Barta's bound for the Heisenberg model on a 9-site fragment of the honeycomb lattice

For 9 spins 1/2, H = Σ Sᵢ·Sⱼ over 8 bonds: 1–2, 2–4, 3–5, 4–5, 4–7, 6–7, 6–8, 7–9. Bound the lowest energy E with total Sᶻ = 1/2, and the step from E to the lowest energy with Sᶻ = 3/2.

Bounds are rounded outwards (lower ones down, upper ones up) unless marked “about”. Errors and the step's range come from the printed bounds.

Rotating the sublattice {2,5,7,8} by π about z (Marshall) makes every exchange element −1/2, so E ≥ min Hψ/ψ for any ψ > 0 on the 126 configurations with 4 spins down. By Lieb–Mattis the ground state has spin (5 − 4)/2 = 1/2, so E is its energy. If a counts antiparallel bonds, ψ = 1 has Hψ/ψ = 2 − a. As a is at most 8 and averages 8×2×4×5/(9×8) = 40/9, −6 ≤ E ≤ −2.444.

Take ψ = tᵃ with t = 1.41. Exchanging an antiparallel bond's spins adds −½t^(the change in a) to the diagonal energy. The worst configuration at each a:
a | configurations | down spins of the worst | Hψ/ψ
8 | 1 | {2,5,7,8} | −2 − ½(3t⁻¹ + t⁻² + 3t⁻³ + t⁻⁴) ≥ −3.977
7 | 7 | {2,5,6,9} | −1.5 − ½(1 + 6t⁻¹) ≥ −4.128
6 | 20 | {2,3,6,7} | −1 − ½(2t + 2 + 2t⁻¹) ≥ −4.120
5 | 31 | {1,3,6,7} | −0.5 − ½(t² + 3t + 1) ≥ −4.110
4 | 34 | {2,4,5,8} | −½(t⁴ + 3t) ≥ −4.092
3 | 27 | {2,4,7,9} | 0.5 − ½(2t³ + t) ≥ −3.009
2 | 5 | {1,2,6,8} | 1 − ½(2t³) ≥ −1.804
1 | 1 | {6,7,8,9} | 1.5 − ½(t⁴) ≥ −0.477
So E ≥ −4.128. Raising t worsens the row a = 6, and lowering it a = 7. Numerically, those values of a hold 28% and 33% of the true state's weight.

For comparison, H is the sum of the stars of 1, 2 and 3 bonds around {2,5,7,8}, with the minima −(1 + 2)/4, −(2 + 2)/4 and −(3 + 2)/4, so E ≥ −0.75 − 2×1 − 1.25 = −4.

The eigenvector certifies −3.68572 ≤ E ≤ −3.68571. Barta's and Rayleigh's bounds, each optimized, with parameters counted after symmetry and errors relative to that upper end:
  tᵃ (1 parameter): −4.122 (12%) and −3.409 (7.5%)
  a factor per bond and site (12 parameters): −3.791 (2.9%) and −3.647 (1.1%)
  + pairs at distance 2 (19 parameters): −3.759 (2.0%) and −3.670 (0.43%)
  + all pairs (23 parameters): −3.738 (1.4%) and −3.6831 (0.071%)
Rayleigh's best t is about 1.706, and at its unrounded value Barta's bound is about −6.8.

With 3 spins down, such functions give [−3.023, −2.9801]. So by them alone the step lies between −3.023 + 3.6831 = 0.6601 and −2.9801 + 3.738 = 0.7579. That sector's eigenvector certifies [−2.98184, −2.98183], and the two eigenvectors narrow the difference to [0.70387, 0.70389].